A ground-state bootstrap for a spin-½ chain with XXZ, ZXX, XZ and ZX terms

Each site n ∈ ℤ has a spin ½, with Pauli matrices Xₙ, Yₙ, Zₙ, and

H = Σₙ [XₙXₙ₊₁Zₙ₊₂ + ZₙXₙ₊₁Xₙ₊₂ + XₙZₙ₊₁ + ZₙXₙ₊₁].

Without a trial state, bound ⟨ZₙXₙ₊₁⟩ and the energy per site, e, in every translation-invariant ground state.

Bounds are rounded outwards (lower ones down, upper ones up). Widths and percentages come from the printed bounds.

A ground state is stationary and no local operator A can lower its energy, so ⟨[H, A]⟩ = 0 and ⟨A†[H, A]⟩ ≥ 0. Here

[H, Xₙ] = 2i(Xₙ₋₁Yₙ + YₙXₙ₊₁ + Xₙ₋₂Xₙ₋₁Yₙ + YₙXₙ₊₁Xₙ₊₂),
[H, Yₙ] = 2i(−Xₙ₋₁Xₙ + Zₙ₋₁Zₙ − XₙXₙ₊₁ + ZₙZₙ₊₁ − Xₙ₋₂Xₙ₋₁Xₙ + Zₙ₋₂Xₙ₋₁Zₙ + Xₙ₋₁ZₙZₙ₊₁ + Zₙ₋₁ZₙXₙ₊₁ − XₙXₙ₊₁Xₙ₊₂ + ZₙXₙ₊₁Zₙ₊₂),
[H, Zₙ] = 2i(−Zₙ₋₁Yₙ − YₙZₙ₊₁ − Zₙ₋₂Xₙ₋₁Yₙ − Xₙ₋₁YₙZₙ₊₁ − Zₙ₋₁YₙXₙ₊₁ − YₙXₙ₊₁Zₙ₊₂).

A semidefinite program over locally translation-invariant density matrices on four spins gives only ⟨ZₙXₙ₊₁⟩ ≥ −0.708. Each line adds one equation, or the real part of one inequality, rescaled and with its strings translated to the origin. It was picked for its gain and brevity, from up to 12 violated ones tried at that step. Its value at the previous optimum and the program's new bound follow. Any last steps that gained almost nothing are left out.
- A = Y₁X₂: ⟨X₁ − Z₁Z₂ + X₁X₃ − Z₁Z₃ + X₁X₂X₃ − Y₁Y₂X₃ − Z₁Z₂X₃ + X₁X₂X₃X₄ − Y₁Y₂X₃X₄ − Z₁X₂Z₃X₄⟩ = 0 (was −1.00), and now ⟨ZₙXₙ₊₁⟩ ≥ −0.661.

Starting afresh from ⟨ZₙXₙ₊₁⟩ ≤ 0.708:
- A = Z₁Y₂: ⟨X₁Z₂ + 3Z₁X₂ + X₁X₂Z₃ + 3Z₁X₂X₃⟩ ≤ 0 (was 2.12), and now ⟨ZₙXₙ₊₁⟩ ≤ 0.586.
- A = Z₁Y₂: ⟨Z₁ + Z₁X₂ − Z₁X₂X₃ − Z₁Y₂Y₃ + Z₁Z₂Z₃ − Z₁X₂X₃X₄ − Z₁X₂Y₃Y₄ + Z₁Z₂X₃Z₄⟩ = 0 (was 1.83), and now ⟨ZₙXₙ₊₁⟩ ≤ 0.533.
- A = Y₁X₂: ⟨X₁ − Z₁Z₂ + X₁X₃ − Z₁Z₃ + X₁X₂X₃ − Y₁Y₂X₃ − Z₁Z₂X₃ + X₁X₂X₃X₄ − Y₁Y₂X₃X₄ − Z₁X₂Z₃X₄⟩ = 0 (was −0.69), and now ⟨ZₙXₙ₊₁⟩ ≤ 0.505.
- A = X₁ − 3iZ₁Y₂: ⟨2X₁Z₂ + 14Z₁X₂ + 5X₁X₂Z₃ − 3X₁Z₂X₃ + 14Z₁X₂X₃⟩ ≤ 0 (was 0.76), and now ⟨ZₙXₙ₊₁⟩ ≤ 0.493.

Starting afresh from e ≤ 2.085:
- A = Y₂ + iX₁X₂: ⟨2X₁ + 4X₁Z₂ + 2Y₁Y₂ + 4Z₁X₂ + 2X₁X₃ + 5X₁X₂Z₃ + 2Y₁Y₂X₃ + 5Z₁X₂X₃ + 2X₁X₃X₄⟩ ≤ −2 (was 13.64), and now e ≤ 0.225.
- A = Y₁X₂ + 2Z₁Y₂: ⟨5X₁Z₂ − 4Y₁Y₂ + 15Z₁X₂ − 4X₁X₃ − 4Z₁Z₃ + 6X₁X₂Z₃ − 4Y₁Y₂X₃ + 16Z₁X₂X₃ − 4Z₁X₂Z₄ − 4X₁X₃X₄⟩ ≤ 0 (was 5.64), and now e ≤ 0.159.
- A = Z₁ + 2iY₁Z₂: ⟨4X₁ + 13X₁Z₂ + 5Z₁X₂ + 4Z₁Z₃ + 14X₁X₂Z₃ + 6Z₁X₂X₃ + 4Z₁X₂Z₄⟩ ≤ −4 (was 4.02), and now e ≤ 0.084.

The state may be averaged over complex conjugation and over the Pauli strings that commute with H, which settles many equations. With the remaining ones that fit the window (for single strings A within it), and the inequalities of all A on k adjacent spins, the bounds are as follows. Widths are those of e, relative to the estimate |e| ≈ 2.03124 from the trial state below.

spins | k | equations | ⟨ZₙXₙ₊₁⟩ | e | width / |e| | time
3 | 1 | 1 | −0.708 to 0.708 | −2.667 to 0.001 | 131% | 0.07 s
4 | 2 | 5 | −0.657 to 0.428 | −2.085 to 0.001 | 103% | 0.2 s
5 | 3 | 22 | −0.598 to −0.010 | −2.0598 to −0.961 | 54% | 2 s
6 | 3 | 94 | −0.578 to −0.075 | −2.051 to −1.016 | 51% | 26 s

A matrix-product state of bond dimension 32 has ⟨ZₙXₙ₊₁⟩ = −0.5688 and proves e ≤ −2.03124. On five spins:

conditions | ⟨ZₙXₙ₊₁⟩
equations only | −0.617 to 0.617
equations, k = 1 | −0.617 to 0.537
equations, k = 2 | −0.617 to 0.326
equations, k = 3 | −0.598 to −0.010
e ≤ −2.03124 only | −0.608 to −0.503
equations, k = 3, e ≤ −2.03124 | −0.596 to −0.524

The interval from commutators, of width 0.588, is 5.6 times wider than the one from the trial energy, of width 0.105. On five spins positivity alone gives e ≥ −2.0615, and commutators raise that to −2.0598, closing about 6% of its gap to −2.03124. Without a trial state, the best bounds are −0.578 ≤ ⟨ZₙXₙ₊₁⟩ ≤ −0.075 and −2.051 ≤ e ≤ −1.016. They come from the first table's row for six spins. The programs' certificates are not printed.